A two-dimensional donor in a magnetic field, with a flux line: moment bounds

In effective atomic units H = ½(p + A)² − 1/r in the continuum plane, with A_φ = 0.1r + (1/3)/r and no spin. Enclose E, the lowest level that goes as e^(imφ) with m = 0 and vanishes at the origin.

Bounds are rounded outwards (lower ones down, upper ones up). Gaps and percentages come from the printed numbers.

The radial potential is (1/18)/r² − 1/r + 1/30 + 0.005r². Without the charge, the lowest radial function is g = r^(1/3) exp(−0.05r²), at 1/6. Write E = 1/6 − b. Then b > 0, and dropping the r² term gives b ≤ 64/75.

The true radial function ψ is positive, so μⱼ = ∫rʲgψ dr are moments of a positive measure. Testing the equation against rʲg gives (b + 0.1j)μⱼ₊₁ = μⱼ + ½j(j + 2/3)μⱼ₋₁. From μ₀ = 1,
  μ₁ = 1/b
  μ₂ = (μ₁ + (5/6)μ₀)/(b + 0.1) = (30 + 25b)/[3b(1 + 10b)]
  μ₃ = (μ₂ + (8/3)μ₁)/(b + 0.2) = (190 + 525b)/[3b(1 + 10b)(1 + 5b)]
  μ₄ = (μ₃ + (11/2)μ₂)/(b + 0.3) = (3550 + 14875b + 6875b²)/[3b(1 + 10b)(1 + 5b)(3 + 10b)]
  μ₅ = (μ₄ + (28/3)μ₃)/(b + 0.4) = (133050 + 709625b + 838125b²)/[9b(1 + 10b)(1 + 5b)(3 + 10b)(2 + 5b)]
  μ₆ = (μ₅ + (85/6)μ₄)/(b + 0.5) = (869600 + 5456750b + 9166875b² + 2921875b³)/[9b(1 + 10b)(1 + 5b)(3 + 10b)(2 + 5b)(1 + 2b)]

So every Hankel determinant of the moments is positive. Each is cleared of positive factors here, and solved within the interval left so far.
  μ₀μ₂ − μ₁²: −3 + 25b² > 0, so b ≥ 0.34641.
  μ₁μ₃ − μ₂²: −66 + 255b + 1525b² − 625b³ > 0, which gains nothing at this precision.
  3×3, from μ₀ to μ₄: −414 + 1179b + 5550b² − 91650b³ − 307000b⁴ + 136250b⁵ + 875000b⁶ > 0, so b ≥ 0.63230.
  3×3, from μ₁ to μ₅: −3924 − 509580b − 7545225b² − 8253750b³ + 188510000b⁴ + 618743750b⁵ + 140468750b⁶ − 815625000b⁷ > 0, which gains nothing at this precision.
  4×4, from μ₀ to μ₆: −3797820 − 75867732b − 579354255b² − 1963059300b³ + 8543254500b⁴ + 130744755000b⁵ + 428899400000b⁶ − 630245125000b⁷ − 6724535000000b⁸ − 12730206250000b⁹ − 398726562500b¹⁰ + 20975000000000b¹¹ + 15640625000000b¹² > 0, so b ≥ 0.79768.

Exact root isolation continues this, with abs(b) taken at the last upper bound:
last moment | degree in b | b ≥ | b ≤ | gap/abs(b) | seconds
μ₂ | 2 | 0.34 | 0.86 | 0.62 | <0.001
μ₃ | 3 | 0.34 | 0.86 | 0.62 | <0.001
μ₄ | 6 | 0.63 | 0.86 | 0.27 | 0.001
μ₅ | 7 | 0.63 | 0.86 | 0.27 | 0.004
μ₆ | 12 | 0.797 | 0.854 | 0.067 | 0.006
μ₇ | 14 | 0.797 | 0.854 | 0.067 | 0.007
μ₈ | 20 | 0.837 | 0.854 | 0.020 | 0.01
μ₉ | 22 | 0.837 | 0.849 | 0.014 | 0.02
μ₁₀ | 30 | 0.8440 | 0.8487 | 0.0056 | 0.03
μ₁₁ | 33 | 0.8440 | 0.8455 | 0.0018 | 0.05
μ₁₂ | 42 | 0.84491 | 0.84543 | 6.2e-4 | 0.09
μ₁₃ | 45 | 0.84491 | 0.84507 | 1.9e-4 | 0.1
μ₁₄ | 56 | 0.845009 | 0.845064 | 6.5e-5 | 0.3
So −0.678398 ≤ E ≤ −0.678342. First-order theory gives b ≈ √0.1·Γ(5/6)/Γ(4/3) ≈ 0.3997, which understates the binding by 53%.